Density-matrix bounds for germane (GeH₄) as the Ge–H1 bond stretches, (8e, 8o)

The model geometry is Td, with these bond lengths in Å: each Ge–H 1.53. From there Ge–H1 is set to r = 1.3, 1.53, 1.8, 2.2, 2.6, 3.1 and 3.8 Å, the pieces moving rigidly. At each point H is the Coulomb Hamiltonian of 8 electrons in the 8 natural orbitals of a ¹A′ CASSCF/cc-pVDZ solution, with 14 inner orbitals (10 a′, 4 a″) kept full. This finite model is defined by its integrals in double precision, and its lower bounds say nothing about the continuum.

Orbitals at 1.53 Å (Cs labels; main atomic weights):
1 (a′): σ(Ge–H); Ge 4s 54%, H 1s 45%
2 (a′): σ(Ge–H1); H1 1s 43%, Ge 4p 42%
3 (a′): σ(Ge–H2); Ge 4p 42%, H2 1s 40%
4 (a″): σ(Ge–H3, Ge–H4); H3/H4 1s 57%, Ge 4p 42%
5 (a′): σ*(Ge–H); H 1s 51%, Ge 4s 45%
6 (a′): σ*(Ge–H2); Ge 4p 55%, H2 1s 27%
7 (a′): σ*(Ge–H1); Ge 4p 55%, H1 1s 31%
8 (a″): σ*(Ge–H3, Ge–H4); Ge 4p 55%, H3/H4 1s 41%

E(r) is H's lowest singlet eigenvalue, in millihartree (mEh) from −2077.642 hartree. The correlation energy will mean its depth below the restricted Hartree–Fock solution of H that is reached from Φ, the closed-shell determinant of these orbitals with most weight in that state. How do the lower bounds hold up along this path, and do MP2 or coupled cluster fall below them?

Energy bounds are rounded outwards (lower ones down, upper ones up), and MP2, CCSD and CCSD(T) energies towards E. The bounds' gaps, and the percentages that follow, come from the printed numbers.

⟨H⟩ is linear in the one- and two-electron density matrices (the moments), so its minimum under conditions that every state obeys is a lower bound, here certified in interval arithmetic. The minimizing moments are called the optimum. With annihilators a, occupations n = a†a and their total N, ⟨B†B⟩ ≥ 0 for any linear combination B of monomials aa (D), a†a† (Q) or a†a (G). For aaa (T1) or a†aa (T2), the three-electron terms cancel in ⟨B†B + BB†⟩ ≥ 0. The moments are spin-invariant, and obey the sum rules ⟨X(N − 8)⟩ = ⟨XS_z⟩ = 0 for X = 1 or a†a.

Full CI gives the trial state Ψ (¹A′), which is numerically exact, so the gaps below are the lower bounds' own slack.
r | natural occupations | weight of Φ | correlation energy | E ≤
1.3 Å | 1.99 1.98 1.97 1.97 0.03 0.02 0.02 0.01 | 0.96 | 56.0 | −30.274
1.53 Å | 1.99 1.97 1.97 1.97 0.03 0.02 0.02 0.02 | 0.96 | 58.9 | −59.433
1.8 Å | 1.99 1.97 1.97 1.96 0.05 0.02 0.02 0.02 | 0.95 | 64.5 | −48.151
2.2 Å | 1.99 1.97 1.97 1.90 0.10 0.03 0.02 0.02 | 0.92 | 76.9 | −9.187
2.6 Å | 1.99 1.97 1.97 1.78 0.22 0.03 0.02 0.02 | 0.86 | 95.2 | 25.254
3.1 Å | 1.99 1.97 1.97 1.56 0.44 0.03 0.02 0.02 | 0.75 | 127 | 50.683
3.8 Å | 1.99 1.97 1.97 1.26 0.74 0.03 0.02 0.02 | 0.61 | 175 | 62.599

Lower bounds, with each gap as a share of the correlation energy:
r | DQ | DQG | DQG+T1 | DQG+T1+T2
1.3 Å | −97.8 (121%) | −41.69 (20%) | −32.093 (3.2%) | −30.343 (0.12%)
1.53 Å | −124.9 (111%) | −70.99 (20%) | −61.323 (3.2%) | −59.506 (0.12%)
1.8 Å | −113.6 (101%) | −59.74 (18%) | −50.132 (3.1%) | −48.232 (0.13%)
2.2 Å | −74.4 (85%) | −21.00 (15%) | −11.41 (2.9%) | −9.294 (0.14%)
2.6 Å | −43.7 (72%) | 12.89 (13%) | 22.72 (2.7%) | 25.114 (0.15%)
3.1 Å | −24.7 (59%) | 37.82 (10%) | 47.90 (2.2%) | 50.511 (0.14%)
3.8 Å | −18.6 (46%) | 49.80 (7.3%) | 59.80 (1.6%) | 62.401 (0.11%)
mean seconds | 0.2 | 0.3 | 0.7 | 5.2

Next is the DQG optimum, uncertified. An eigenvalue is the least value of a condition's mean square over B with coefficients of norm 1 (– if above −10⁻⁵).
r | DQG gap | largest difference from Ψ's occupations | T1 eigenvalue | T2 eigenvalue | gap closed by T1
1.3 Å | 11.416 | 0.010 | −0.0088 | −0.015 | 84%
1.53 Å | 11.557 | 0.011 | −0.0097 | −0.017 | 84%
1.8 Å | 11.589 | 0.011 | −0.0099 | −0.016 | 83%
2.2 Å | 11.813 | 0.011 | −0.010 | −0.017 | 81%
2.6 Å | 12.364 | 0.011 | −0.011 | −0.018 | 80%
3.1 Å | 12.863 | 0.012 | −0.012 | −0.019 | 78%
3.8 Å | 12.799 | 0.012 | −0.012 | −0.020 | 78%

At 1.53 Å, Ψ has the leading weights |22220000⟩ 0.955, |20220020⟩ 0.0042, |22020200⟩ 0.0035 (digits are occupations of that point's natural orbitals, in order). The DQG optimum violates T2, for example on orbitals 1 [σ(Ge–H)], 2 [σ(Ge–H1)], 3 [σ(Ge–H2)] and 4 [σ(Ge–H3, Ge–H4)]. Take B₁ = a†₁↓a₄↓a₃↑ and B₂ = a†₁↓a₄↓a₂↑ (braces are anticommutators).
rounded mean of | Ψ | DQG
{B₁†, B₁} = (1−n₁↓)n₃↑n₄↓ + n₁↓(1−n₃↑)(1−n₄↓) = n₁↓ − n₁↓n₃↑ − n₁↓n₄↓ + n₃↑n₄↓ | 0.0070 | 0.0011
{B₂†, B₂} = (1−n₁↓)n₂↑n₄↓ + n₁↓(1−n₂↑)(1−n₄↓) | 0.0065 | 0.0003
{B₁†, B₂} = [(1−n₁↓)n₄↓ − n₁↓(1−n₄↓)]a†₃↑a₂↑ = −(n₁↓ − n₄↓)a†₃↑a₂↑ | −0.0016 | −0.0025
In the last column the cross term's size exceeds the Cauchy–Schwarz limit √(0.0011×0.0003) = 0.0006. For B = B₁ + B₂, ⟨B†B + BB†⟩ = 0.0011 + 0.0003 − 2×0.0025 = −0.0036, against 0.0103 in Ψ. Alone, this 2×2 block gives E ≥ −70.96, closing 0.3% of the gap.

That optimum also violates T1, for example on orbitals 1 [σ(Ge–H)], 6 [σ*(Ge–H2)] and 7 [σ*(Ge–H1)]. For B = a₇↑a₆↑a₁↓, {B†, B} = n₁↓n₆↑n₇↑ + (1−n₁↓)(1−n₆↑)(1−n₇↑) = 1 − n₁↓ − n₆↑ − n₇↑ + n₁↓n₆↑ + n₁↓n₇↑ + n₆↑n₇↑ has the mean 0.0040 in Ψ, but −0.0013 in that optimum. Alone, this inequality gives E ≥ −70.97, closing 0.2% of the gap.

At 3.1 Å, where the DQG gap is largest in mEh, Ψ has the leading weights |22220000⟩ 0.751, |22202000⟩ 0.212, |11220110⟩ 0.0026. The DQG optimum violates T2, for example on orbitals 1 [σ(Ge–H)], 5 [σ*(Ge–H1)] and 6 [σ*(Ge–H)]. Take B₁ = a†₅↓a₅↑a₁↓ and B₂ = a†₅↓a₆↑a₁↓.
rounded mean of | Ψ | DQG
{B₁†, B₁} = n₁↓n₅↑(1−n₅↓) + (1−n₁↓)(1−n₅↑)n₅↓ = n₅↓ + n₁↓n₅↑ − n₁↓n₅↓ − n₅↑n₅↓ | 0.0029 | 0.0040
{B₂†, B₂} = n₁↓(1−n₅↓)n₆↑ + (1−n₁↓)n₅↓(1−n₆↑) | 0.0096 | 0.0034
{B₁†, B₂} = [n₁↓(1−n₅↓) − (1−n₁↓)n₅↓]a†₅↑a₆↑ = (n₁↓ − n₅↓)a†₅↑a₆↑ | 0.0030 | 0.0071
In the last column the cross term's size exceeds the Cauchy–Schwarz limit √(0.0040×0.0034) = 0.0037. For B = B₁ − B₂, ⟨B†B + BB†⟩ = 0.0040 + 0.0034 − 2×0.0071 = −0.0068, against 0.0065 in Ψ. Alone, this 2×2 block gives E ≥ 37.94, closing 0.9% of the gap.

That optimum also violates T1, for example on orbitals 1 [σ(Ge–H)], 4 [σ(Ge–H1)], 5 [σ*(Ge–H1)] and 6 [σ*(Ge–H)]. Take B₁ = a₆↓a₄↑a₁↑ and B₂ = a₅↓a₄↑a₁↑.
rounded mean of | Ψ | DQG
{B₁†, B₁} = n₁↑n₄↑n₆↓ + (1−n₁↑)(1−n₄↑)(1−n₆↓) = 1 − n₁↑ − n₄↑ − n₆↓ + n₁↑n₄↑ + n₁↑n₆↓ + n₄↑n₆↓ | 0.0090 | 0.0041
{B₂†, B₂} = n₁↑n₄↑n₅↓ + (1−n₁↑)(1−n₄↑)(1−n₅↓) | 0.0021 | 0.0026
{B₁†, B₂} = [n₁↑n₄↑ − (1−n₁↑)(1−n₄↑)]a†₆↓a₅↓ = −(1 − n₁↑ − n₄↑)a†₆↓a₅↓ | 0.0035 | 0.0056
In the last column the cross term's size exceeds the Cauchy–Schwarz limit √(0.0041×0.0026) = 0.0033. For B = B₁ − B₂, ⟨B†B + BB†⟩ = 0.0041 + 0.0026 − 2×0.0056 = −0.0045, against 0.0041 in Ψ. Alone, this 2×2 block gives E ≥ 37.89, closing 0.5% of the gap.

At 3.8 Å, Ψ has the leading weights |22220000⟩ 0.607, |22202000⟩ 0.357, |11220110⟩ 0.0021. The DQG optimum violates T2, for example on orbitals 1 [σ(Ge–H)], 5 [σ*(Ge–H1)] and 6 [σ*(Ge–H)]. Take B₁ = a†₅↓a₅↑a₁↓ and B₂ = a†₅↓a₆↑a₁↓.
rounded mean of | Ψ | DQG
{B₁†, B₁} = n₁↓n₅↑(1−n₅↓) + (1−n₁↓)(1−n₅↑)n₅↓ = n₅↓ + n₁↓n₅↑ − n₁↓n₅↓ − n₅↑n₅↓ | 0.0026 | 0.0036
{B₂†, B₂} = n₁↓(1−n₅↓)n₆↑ + (1−n₁↓)n₅↓(1−n₆↑) | 0.0088 | 0.0027
{B₁†, B₂} = [n₁↓(1−n₅↓) − (1−n₁↓)n₅↓]a†₅↑a₆↑ = (n₁↓ − n₅↓)a†₅↑a₆↑ | −0.0023 | −0.0061
In the last column the cross term's size exceeds the Cauchy–Schwarz limit √(0.0036×0.0027) = 0.0031. For B = B₁ + B₂, ⟨B†B + BB†⟩ = 0.0036 + 0.0027 − 2×0.0061 = −0.0059, against 0.0068 in Ψ. Alone, this 2×2 block, the better of two tried, gives E ≥ 49.86, closing 0.5% of the gap.

MP2, CCSD (iterated from the CISD amplitudes) and CCSD(T) are floating-point values for the same H, on the restricted Hartree–Fock solution that Φ relaxes to. A ? means that the printed bounds do not decide. Unmarked values lie above E.
r | HOMO–LUMO gap (hartree) | MP2 | CCSD | CCSD(T)
1.3 Å | 0.93 | −11.3 | −29.99 | −30.180
1.53 Å | 0.91 | −38.9 | −59.10 | −59.319
1.8 Å | 0.75 | −24.7 | −47.73 | −48.001
2.2 Å | 0.55 | 21.1 | −8.52 | −8.95
2.6 Å | 0.41 | 66.1 | 26.36 | 25.62
3.1 Å | 0.30 | 108.8 | 52.60 | 51.12
3.8 Å | 0.21 | 138.0 | 65.5 | 62.555 ?
None of the values shown falls below a lower bound.

One point's lower bound and another's upper bound enclose E(3.8 Å) − E(1.53 Å), which the trial energies put at 122.032.
conditions | at least | at most | width over that
DQG | 49.80 − (−59.433) = 109.233 | 62.599 − (−70.99) = 133.589 | 20%
DQG+T1 | 59.80 − (−59.433) = 119.233 | 62.599 − (−61.323) = 123.922 | 3.8%
DQG+T1+T2 | 62.401 − (−59.433) = 121.834 | 62.599 − (−59.506) = 122.105 | 0.22%
DQG+T1 proves that 1.53 Å is the lowest of these points in this orbital space, whereas DQG cannot rule out 1.8 Å.